Ternary alloy on the rectangular lattice: how to share the energy among clusters

The infinite rectangular lattice consists of the integer points (x, y), with metric R² = x² + 2y². Each site holds an atom X, Y or Z. An X or Y has the energy −μ, and a pair of them has V, labelled by its symmetry class and species. Z has no energy.

class | R² | example | pairs per site
1 | 1 | (0,0) to (1,0) | 1
2 | 2 | (0,0) to (0,1) | 1

Bound the ground-state energy per site, E₀, for (V₁_XX, V₁_YY, V₁_XY, V₂_XX, V₂_YY, V₂_XY, μ_X, μ_Y) = (4, 2, 4, −4, 4, −3, 1, 4), (8, 6, 9, 3, −1, −4, 10, 11) and (10, −8, 4, 1, 5, −5, 9, 2).

With θ and P the fractions of sites and of ordered pairs that hold those species, the energy per site is E = V₁_XX P₁_XX + V₁_YY P₁_YY + 2V₁_XY P₁_XY + V₂_XX P₂_XX + V₂_YY P₂_YY + 2V₂_XY P₂_XY − μ_X θ_X − μ_Y θ_Y. If a cluster's energy ε averages to E over its symmetry images, then E₀ ≥ min ε. Equal shares divide each coefficient by the number of such terms in the cluster. Optimized shares, from a linear program, move weight between terms that are congruent under the lattice's symmetries. Consistent marginals also allow differences of congruent products that are not in H, which average to zero too. Every bound is checked exactly on all states. The clusters need not be nested, and a site's letter also stands for its value.

sites | cluster | terms in θ_X, θ_Y, P₁_XX, P₁_YY, P₁_XY, P₂_XX, P₂_YY, P₂_XY | states up to symmetry
4 | a (0,0), b (1,0), c (0,1), d (1,1) | 4, 4, 2, 2, 4, 2, 2, 4 | 27
5 | a (0,−1), b (−1,0), c (0,0), d (1,0), e (0,1) | 5, 5, 2, 2, 4, 2, 2, 4 | 108
6 | a (0,0), b (1,0), c (2,0), d (0,1), e (1,1), f (2,1) | 6, 6, 4, 4, 8, 3, 3, 6 | 216

The 4-site cluster can be checked by hand. The table below lists its states up to symmetry, with their sums of the terms in θ_X, θ_Y, P₁_XX, P₁_YY, P₁_XY, P₂_XX, P₂_YY, P₂_XY, and their energies.
For (4, 2, 4, −4, 4, −3, 1, 4), equal shares for (θ_X, θ_Y, P₁_XX, P₁_YY, P₁_XY, P₂_XX, P₂_YY, P₂_XY) are (−1/4, −1, 2, 1, 2, −2, 2, −3/2), which gives ε₁ ≥ −11/4.
For (8, 6, 9, 3, −1, −4, 10, 11), equal shares are (−5/2, −11/4, 4, 3, 9/2, 3/2, −1/2, −2), which gives ε₂ ≥ −15/2.
For (10, −8, 4, 1, 5, −5, 9, 2), equal shares are (−9/4, −1/2, 5, −4, 2, 1/2, 5/2, −5/2), which gives ε₃ ≥ −39/4.

abcd | sums of its terms | 4ε₁ | 4ε₂ | 4ε₃
ZZZZ | 0, 0, 0, 0, 0, 0, 0, 0 | 0 | 0 | 0
ZZZX | 1, 0, 0, 0, 0, 0, 0, 0 | −1 | −10 | −9
ZZZY | 0, 1, 0, 0, 0, 0, 0, 0 | −4 | −11 | −2
ZZXX | 2, 0, 1, 0, 0, 0, 0, 0 | 6 | −4 | 2
ZZXY | 1, 1, 0, 0, 1, 0, 0, 0 | 3 | −3 | −3
ZZYY | 0, 2, 0, 1, 0, 0, 0, 0 | −4 | −10 | −20
ZXZX | 2, 0, 0, 0, 0, 1, 0, 0 | −10 | −14 | −16
ZXZY | 1, 1, 0, 0, 0, 0, 0, 1 | −11 | −29 | −21
ZXXZ | 2, 0, 0, 0, 0, 0, 0, 0 | −2 | −20 | −18
ZXXX | 3, 0, 1, 0, 0, 1, 0, 0 | −3 | −8 | −5
ZXXY | 2, 1, 0, 0, 1, 0, 0, 1 | −4 | −21 | −22
ZXYZ | 1, 1, 0, 0, 0, 0, 0, 0 | −5 | −21 | −11
ZXYX | 2, 1, 0, 0, 1, 1, 0, 0 | −6 | −7 | −10
ZXYY | 1, 2, 0, 1, 0, 0, 0, 1 | −11 | −28 | −39
ZYZY | 0, 2, 0, 0, 0, 0, 1, 0 | 0 | −24 | 6
ZYXX | 2, 1, 1, 0, 0, 0, 0, 1 | −4 | −23 | −10
ZYXY | 1, 2, 0, 0, 1, 0, 1, 0 | 7 | −16 | 5
ZYYZ | 0, 2, 0, 0, 0, 0, 0, 0 | −8 | −22 | −4
ZYYX | 1, 2, 0, 0, 1, 0, 0, 1 | −7 | −22 | −15
ZYYY | 0, 3, 0, 1, 0, 0, 1, 0 | 0 | −23 | −12
XXXX | 4, 0, 2, 0, 0, 2, 0, 0 | −4 | 4 | 8
XXXY | 3, 1, 1, 0, 1, 1, 0, 1 | −5 | −9 | −9
XXYY | 2, 2, 1, 1, 0, 0, 0, 2 | −10 | −30 | −38
XYXY | 2, 2, 0, 0, 2, 1, 1, 0 | 6 | −2 | 6
XYYX | 2, 2, 0, 0, 2, 0, 0, 2 | −6 | −22 | −26
XYYY | 1, 3, 0, 1, 1, 0, 1, 1 | 1 | −23 | −23
YYYY | 0, 4, 0, 2, 0, 0, 2, 0 | 8 | −24 | −20

For (4, 2, 4, −4, 4, −3, 1, 4), take species Y at (0,0); species X at (0,1); otherwise species Z, with periods (2,0), (0,2) (4-site cell). Its moments (θ_X, θ_Y, P₁_XX, P₁_YY, P₁_XY, P₂_XX, P₂_YY, P₂_XY) are (1/4, 1/4, 0, 0, 0, 0, 0, 1/4), so E₀ ≤ −11/4. The table gives a lowest state of each cluster under equal shares, and its lower bounds. Gaps, in brackets, are relative to the ordering energy (a uniformly random configuration’s energy minus this one’s), −7/9 + 11/4 = 71/36. An entry “same” repeats the bound to its left.

sites | lowest state | equal | optimized | marginals
4 | ZXZY | −11/4 | same | same
5 | YZXZY | −24/5 (104%) | −3 (13%) | −11/4
6 | XZXYZY | −11/3 (46%) | −11/4 | same

So E₀ = −11/4. On 5 sites equal shares pick YZXZY, which, averaged over the cluster's symmetries, gives ⟨cʸ⟩ = 0 but ⟨aʸ⟩ = 1 (aˣ is 1 if a holds X, and otherwise 0), although these are congruent. On 5 sites optimized shares still allow ZXZXZ (1/3), XYYYX (1/3) and YZXZY (1/3), which give ⟨aˣbʸ⟩ = 1/3 but ⟨aʸbˣ⟩ = 0.

For (8, 6, 9, 3, −1, −4, 10, 11), take species Y where y ≡ 0 mod 2; otherwise species X (2-site cell). Its moments are (1/2, 1/2, 1/2, 1/2, 0, 0, 0, 1/2), so E₀ ≤ −15/2. Gaps, in brackets, are relative to the ordering energy, −37/9 + 15/2 = 61/18.

sites | lowest state | equal | optimized | marginals
4 | XXYY | −15/2 | same | same
5 | YZXZY | −52/5 (86%) | −23/3 (4.9%) | −15/2
6 | XZXYZY | −29/3 (64%) | −15/2 | same

So E₀ = −15/2. On 5 sites equal shares pick YZXZY, which gives ⟨bʸ⟩ = 0 but ⟨aʸ⟩ = 1.

For (10, −8, 4, 1, 5, −5, 9, 2), take species X where 2x + y ≡ 0 mod 4; species Z for 2; otherwise species Y (4-site cell). Its moments are (1/4, 1/2, 0, 1/2, 0, 0, 0, 1/4), so E₀ ≤ −39/4. Gaps, in brackets, are relative to the ordering energy, −3 + 39/4 = 27/4. Consistent marginals gain nothing over optimized shares on these clusters.

sites | lowest state | equal | optimized
4 | ZXYY | −39/4 | same
5 | XYYYX | −89/5 (119%) | −39/4
6 | XZXYYY | −34/3 (23%) | −39/4

So E₀ = −39/4. On 5 sites equal shares pick XYYYX, which gives ⟨bˣ⟩ = 0 but ⟨aˣ⟩ = 1.

The linear programs for the two largest clusters took 0.05 s on 5 sites and 0.07 s on 6 sites.